The magnetization curve of the spin-(½, 3/2, ½) Heisenberg AB₂ chain

Each cell n ∈ ℤ has spins aₙ, bₙ and cₙ of lengths ½, 3/2 and ½ (ħ = 1), and

H = H₀ − h Sᶻ_total, with H₀ = Σₙ [aₙ·bₙ + aₙ·cₙ + bₙ·aₙ₊₁ + cₙ·aₙ₊₁].

Bound M, the ground state's Sᶻ per cell, for h ≥ 0.

Bounds on energies, M and h are rounded outwards (lower ones down, upper ones up). Widths come from the printed bounds.

Let e(h) be the ground-state energy per cell. At h = 3.2, the translates of

K = 0.75 a₁·b₁ + 0.25 a₂·b₂ + 0.75 a₁·c₁ + 0.25 a₂·c₂ + b₁·a₂ + c₁·a₂ − 1.5 aᶻ₁ − 1.7 aᶻ₂ − 3 bᶻ₁ − 0.2 bᶻ₂ − 3 cᶻ₁ − 0.2 cᶻ₂

add up to H. The lowest sectors of K begin at −6.776 for total Sᶻ = 1 (46 states), −7.048 for 2 (32), −7.3061 for 3 (17) and −7.199 for 4 (6). So e(3.2) ≥ −7.307.

Below, L ≤ e comes in the same way from clusters of up to nine spins, with optimized weights. These are separate certificates, which are not printed, and L(3.2) = −7.2776 improves on the bound from K. A matrix-product state with ⟨H₀⟩ ≤ ε and magnetization m (both rounded safely) gives e ≤ U = ε − hm, rounded up. Reversing all spins shows that M ≥ 0 for h > 0. A ground state at h is a trial state at h′, so (h′ − h)M ≤ U(h) − L(h′), and the best h′ on each side gives the last column. A cluster certificate proves M = 2.5 for h > 5.001.

h | ε | m | U | L | proved M
0 | −2.4742 | 1.5 | −2.4742 | −2.487 | within ±1.51
0.4 | −2.4742 | 1.5 | −3.0742 | −3.0782 | 1.468 to 1.502
0.8 | −2.4742 | 1.5 | −3.6742 | −3.6773 | 1.490 to 1.502
1.2 | −2.4742 | 1.5 | −4.2742 | −4.2771 | 1.4950 to 1.5017
1.6 | −2.4742 | 1.5 | −4.8742 | −4.8771 | 1.4966 to 1.5022
2 | −2.4742 | 1.5 | −5.4742 | −5.4771 | 1.4975 to 1.5029
2.4 | −2.4742 | 1.5 | −6.0742 | −6.0771 | 1.4980 to 1.5043
2.8 | −2.4742 | 1.5 | −6.6742 | −6.6772 | 1.4984 to 1.5064
3.2 | −2.4742 | 1.5 | −7.2742 | −7.2776 | 1.498 to 1.513
3.6 | −2.4742 | 1.5 | −7.8742 | −7.8793 | 1.498 to 1.592
4 | −1.7173 | 1.693 | −8.4893 | −8.511 | 1.52 to 1.89
4.4 | −0.6847 | 1.9396 | −9.2189 | −9.245 | 1.76 to 2.13
4.8 | 0.4585 | 2.1875 | −10.0415 | −10.067 | 1.99 to 2.40
5.2 | 2 | 2.5 | −11 | −11 | 2.5

The trial energy −2.4742 − 1.5h exceeds L(0.4) by at most 0.004 and L(3.6) by at most 0.0051, so 1.5 − 0.004/(h − 0.4) ≤ M ≤ 1.5 + 0.0051/(3.6 − h) in between. For 0.9 ≤ h ≤ 2.7, this keeps M within 1.492 to 1.506, where 3/2 is 3/5 of saturation. The trial state at h = 0 has, averaged over n, ⟨aᶻₙ⟩ = −0.390, ⟨bᶻₙ⟩ = 1.418, ⟨cᶻₙ⟩ = 0.473, ⟨aₙ·bₙ⟩ = −0.928, ⟨aₙ·cₙ⟩ = −0.309, ⟨bₙ·aₙ₊₁⟩ = −0.928 and ⟨cₙ·aₙ₊₁⟩ = −0.309.

At h = 2, the rows 0.4 and 3.2 give (−3.0782 + 5.4742)/1.6 ≤ M ≤ (−5.4742 + 7.2776)/1.2. That interval depends on the cluster (a run of sites in the order a₁, b₁, c₁, a₂, …) as follows. The row a₁…c₂ beats the −7.307 of K on the same cluster, because K has simple weights in place of the optimal ones.

best of up to three clusters of each length, by the sum of both L | L(0.4) | L(3.2) | M(2) | width, as a part of saturation | time
a₁…a₂ | −3.509 | −7.352 | 1.22 to 1.57 | 14% | 0.05 s
a₁…b₂ | −3.272 | −7.316 | 1.37 to 1.54 | 6.8% | 0.1 s
a₁…c₂ | −3.101 | −7.301 | 1.483 to 1.523 | 1.6% | 0.1 s
a₁…a₃ | −3.087 | −7.2778 | 1.492 to 1.503 | 0.44% | 0.2 s
b₁…c₃ | −3.0782 | −7.2835 | 1.497 to 1.508 | 0.44% | 0.8 s
first table (up to 9 spins) | −3.0782 | −7.2776 | 1.4975 to 1.5029 | 0.22% | 3 s

The rounded table can't prove an exactly flat plateau, but it limits how wide one can be. A state of magnetization M has ⟨H₀⟩ ≥ L + hM for every row of the first table. To be a ground state it must lie at or below every trial energy, which is possible only between the fields listed here for chosen values of M.

M | ⟨H₀⟩ ≥ | lowest h | highest h
1/2 | −2.487 | 0 | (−2.4742 + 2.487)/(1.5 − 0.5) ≤ 0.02
3/2 | −2.4771 | 0 | (−1.7173 + 2.4771)/(1.693 − 1.5) ≤ 3.94